Is there a gap in a qubit chain with the moves 0001 ↔ 0100, 0011 ↔ 1010 and 0111 ↔ 1011?

Each site of an infinite chain has the states |0⟩, |1⟩, and H = Σhᵢ, where hᵢ acts on 4 consecutive sites as P₁ + P₂ + P₃, with orthogonal projectors on
P₁: |0001⟩ + |0100⟩
P₂: |0011⟩ − 3|1010⟩
P₃: |0111⟩ − 2|1011⟩
Bound Δ, the infimum of the positive spectrum over all finite defects and domain walls between zero-energy states.

Lower bounds on the levels εₘ are rounded down.

The moves conserve the count N(1). Up to period 3, the repeating patterns on which no term acts are 0 and 1.

On 5 sites, h₁+h₂ splits the strings on which it acts into connected classes:
00001 00100 (and 3 more with this spectrum): [[1,1], [1,1]]/2, eigenvalues 0, 1
00011 01001 01010: [[6,5,−3], [5,5,0], [−3,0,9]]/10, characteristic polynomial x(20x² − 40x + 19), eigenvalues 0, (10 − √5)/10, (10 + √5)/10
00110 10001 10100: [[1,0,−3], [0,5,5], [−3,5,14]]/10, characteristic polynomial x(20x² − 40x + 11), eigenvalues 0, (10 − 3√5)/10, (10 + 3√5)/10
00111 01011 10101: [[3,−4,−3], [−4,8,0], [−3,0,9]]/10, characteristic polynomial x(50x² − 100x + 49), eigenvalues 0, (10 − √2)/10, (10 + √2)/10
01111 10111 11011: [[1,−2,0], [−2,5,−2], [0,−2,4]]/5, eigenvalues 0, 3/5, 7/5

On 7 sites, h₁+h₂+h₃+h₄ has these lowest classes:
0000011 0001001 0001010 0001100 0100001 0100010 0100100 0101000: [[6,5,−3,0,0,0,0,0], [5,10,0,0,5,0,0,0], [−3,0,14,0,0,5,0,0], [0,0,0,6,0,0,5,−3], [0,5,0,0,10,0,5,0], [0,0,5,0,0,10,0,5], [0,0,0,5,5,0,10,0], [0,0,0,−3,0,5,0,14]]/10, characteristic polynomial x(x − 2)(10x³ − 30x² + 25x − 4)(10x³ − 30x² + 25x − 6), eigenvalues 0, 0.209, 0.430, 0.778, 1.22, …
0000101 0000110 0010001 0010010 0010100: [[5,0,5,0,0], [0,6,0,5,−3], [5,0,10,0,5], [0,5,0,5,0], [0,−3,5,0,14]]/10, characteristic polynomial x(80x⁴ − 320x³ + 420x² − 200x + 21), eigenvalues 0, 0.144, 0.869, 1.13, 1.86
the 23 strings connected to 0000111: eigenvalues 0, 0.0169, 0.0190, 0.0256, 0.0504, …
the 15 strings connected to 0001111: eigenvalues 0.00907, 0.0323, 0.114, 0.235, …
0011000 1000001 1000100 1010000: [[1,0,0,−3], [0,5,5,0], [0,5,10,5], [−3,0,5,14]]/10, characteristic polynomial x(x − 1)(10x² − 20x + 3), eigenvalues 0, (10 − √70)/10, 1, (10 + √70)/10
the 9 strings connected to 0011110: eigenvalues 0, 0.0117, 0.162, 0.370, 0.607, …
the 10 strings connected to 0011111: eigenvalues 0.00160, 0.0667, 0.207, 0.473, …

Lower bounds. Let εₘ be the least nonzero level of m consecutive terms with open ends. Terms more than 3 apart commute, so their products are ≥ 0, and ‖h‖ ≤ 1. Squaring the block and adding its translates, as Knabe did, then gives Δ ≥ (mεₘ − 3²)/(m − 3), which no length below makes positive. A semidefinite program also looks for a γ for which H² − γH splits into positive m-term pieces and positive distant products, so Δ ≥ γ.
m | largest matrix | εₘ ≥ | in the class of | unknowns in the program | γ | seconds
4 | 23 | 0.00160 | 0011111 | 76 | fails (≈ −1.0) | 0.05
5 | 55 | 0.000694 | 00111110 | – | not run | 0.02
6 | 108 | 0.000446 | 000111111 | – | not run | 0.04
7 | 224 | 0.000110 | 0001111111 | – | not run | 0.08

Upper bounds. H maps a finite defect in such patterns only to other shapes and positions of it, and any positive level among these is at least Δ (z is the Bloch phase per step, tried at ±1). A search of hundreds of defects for low levels gave these examples:
- …111 0 111… only hops, in steps of 1. On it 5H = 5 − 2z − 2z⁻¹. At z = 1 this is 1/5.
- …000 1 000… only hops, in steps of 2. On it 2H = 2 + z + z⁻¹. Its rank is 0 at z = −1 but 1 at z = 1. So a band rises continuously from zero, as about 2.0 times the squared change in wave number.

Hence Δ = 0, and no block of any length could give a positive bound.